7 repelling beads joined by 10 springs

Classical beads a to g move in three dimensions. Each of the springs ab, bc, bd, be, bf, cd, ce, de, df, dg has the energy r²/2, and each of the 21 pairs of beads adds 1/r, r being their distance. Springs can cross. Enclose the lowest energy E₀.

Bounds are rounded outwards (lower ones down, upper ones up), the best c down, and energies in other dimensions up. Gaps come from the printed bounds.

For any w > 0, 1/r ≥ m(w) − wr²/2 with m = (3/2)w^(1/3), and equality at w = 1/r³. Giving each pair a weight w leaves Σ m(w) plus a quadratic form in the positions, with the matrix Ω = L − L(w), where L is the springs' graph Laplacian and L(w) that of the weights. So Ω ⪰ 0 proves E₀ ≥ Σ m(w).

Equal weights. The degrees are 1, 5, 3, 5, 3, 2, 1, and det(λ − L) = λ(λ − 2)(λ − 4)(λ² − 7λ + 5)(λ² − 7λ + 7). Its lowest nonzero root, 0.8074, must cover the eigenvalue 7w of L(w), so w = 0.1153 (rounded down) and E₀ ≥ 15.33.

Paths. There are 10, 10, 1 pairs at graph distances D = 1, 2, 3. Try w = c/D³. By Cauchy–Schwarz a pair's r² is at most D times the sum of r² along a shortest path, so it loads each spring there by c/D², shared equally among such paths. The loads, divided by c, are
ab dg: 1 + 4/4 + 1/9 = 2.1111
bd: 1 + 2/4 + 1/9 = 1.6111
bf df: 1 + 2/4 = 1.5
bc be cd de: 1 + (3/2)/4 = 1.375
ce: 1
Loads up to 1 keep Ω ⪰ 0, so c ≈ 0.4737. The unrounded c gives m ≈ 1.1693, 0.5846, 0.3898 and E₀ ≥ 17.92. Testing Ω directly allows c = 0.5717, for 19.08.

Free weights. E is convex in the Gram matrix of the beads, so its minimum in 6 dimensions is easy to find, and its unrounded distances give the best w, here rounded down.
pairs | D | r | w | m
ab dg | 1 | 1.348 | 0.408 | 1.11253
bc be cd de | 1 | 1.114 | 0.722 | 1.34567
bd | 1 | 1.161 | 0.639 | 1.29199
bf df | 1 | 1.161 | 0.639 | 1.29199
ce | 1 | 0.966 | 1.11 | 1.55310
ac ae cg eg | 2 | 2.213 | 0.0922 | 0.67764
ad bg | 2 | 2.504 | 0.0637 | 0.59906
af fg | 2 | 2.089 | 0.109 | 0.71653
cf ef | 2 | 1.888 | 0.148 | 0.79344
ag | 3 | 3.834 | 0.0177 | 0.39092
Ω has the diagonal 0.217, 1.806, 0.114, 1.806, 0.114, 0.208, 0.217, and exact elimination finds only the positive pivots 0.217, 0.193, 0.07, 0.06, 0.002, 0.002. So E₀ ≥ 20.3563. Weights of 14 digits (<0.01 s) give 20.365365, and with the best of 150 descents in 3D,
20.365365 ≤ E₀ ≤ 20.365366.

Relative to the upper bound, the gap is 25% with equal weights, 12% with paths, 6.3% with the best c and under 0.0001% with free weights. The relaxed optimum spans 3 dimensions (numerically), with Σx² = 8.02, 2.40, 0.466 along its principal axes. The best energies found in 1D (24.2646) and in 2D (20.6456) obey the same bound.